Inner projections for two particles on a sphere around a magnetic monopole, with Lorentzian repulsion

Two charged particles on a sphere that is pierced evenly by five flux quanta have H = ½(π₁² + π₂²) + V, with V = 50/(0.25 + r²) along the chord r, for unit radius. The π are kinetic momenta, every Landau level is kept, and there is no Zeeman term. E is the lowest level with total angular momentum 0, whose states are spatially antisymmetric.

Bounds are rounded outwards (lower ones down, upper ones up). Gaps come from the printed numbers.

Write the state as f(r) times the free state in the lowest Landau level. On f, H = 5/2 + K + V, and means ⟨…⟩ have the weight r¹¹ on [0, 2]. Here Krᵏ = ¼k(k + 12) rᵏ − k(k + 10) rᵏ⁻², so Kr² = −24 + 7r² and Kr³ = −39r + (45/4)r³. Its levels are 0, 7, 16, 27, … ⟨Krᵏ⟩ = 0 and ⟨r⟩ = 24/13 give ⟨r²⟩ = 24/7, ⟨r³⟩ = 32/5, ⟨r⁴⟩ = 12, ⟨r⁵⟩ = 384/17, ⟨r⁶⟩ = 128/3, ⟨r⁷⟩ = 1536/19 and ⟨r⁸⟩ = 768/5.

Schwarz's inequality gives V ≥ |g⟩⟨g|/⟨g²/V⟩ for any g. Choosing g = (K − ε)f makes this weaker repulsion solvable: it lifts as many of K's levels above ε as the quadratic form G = ⟨fg⟩ + ⟨g²/V⟩ has negative directions. Try f = 1, with Kf = 0 and 1/V = (0.25 + r²)/50:
⟨(0.25 + r²)f²⟩ = ⟨1/4 + r²⟩ = 1/4 + 24/7 = 103/28.
So G = (103/1400)ε² − ε, negative from 0 to 13.592. K's next level is 7, so this proves only E − 5/2 ≥ 7.

At ε = 13.405, two levels must be lifted:
f = 1 − 0.15r² − 0.071r³
g = −9.805 + 2.769r + 0.96075r² + 0.153005r³
⟨fg⟩ ≈ −0.1913
⟨g²/V⟩ ≈ 0.07317;
f = 1 − 1.8r² + 2.8r³
g = 29.795 − 109.2r + 11.529r² − 6.034r³
⟨fg⟩ ≈ ⟨29.795 − 109.2r − 42.102r² + 273.952r³ − 326.5122r⁴ + 43.1424r⁵ − 16.8952r⁶⟩ ≈ −2227.359
⟨g²/V⟩ ≈ ⟨4.43871 − 32.53614r + 80.81311r² − 144.5321r³ + 259.4868r⁴ − 58.24565r⁵ + 29.19691r⁶ − 2.782639r⁷ + 0.7281831r⁸⟩ ≈ 2227.245.
G ≈ [[−0.11813, 0.000531], [0.000531, −0.114]] is negative definite, so E − 5/2 ≥ 13.405. Bazley's projection on 1, 2, 4 and 8 of K's eigenfunctions gives 7.000, 13.40486, 13.40567917 and 13.405679285.

Building f from the first n of 1, r², r³, …, with Rayleigh–Ritz in the same, encloses E − 5/2. Gaps are relative to V's shift of this level, about 13.4.
n | lower | upper | gap | time
2 | 13.4048 | 13.4119 | 0.053% | 10 ms
3 | 13.405674 | 13.405688 | 0.00010% | 50 ms
4 | 13.405679272 | 13.405679301 | 2.2×10⁻⁷% | 20 ms
So, with Bazley's lower bound, 15.905679285 ≤ E ≤ 15.905679301.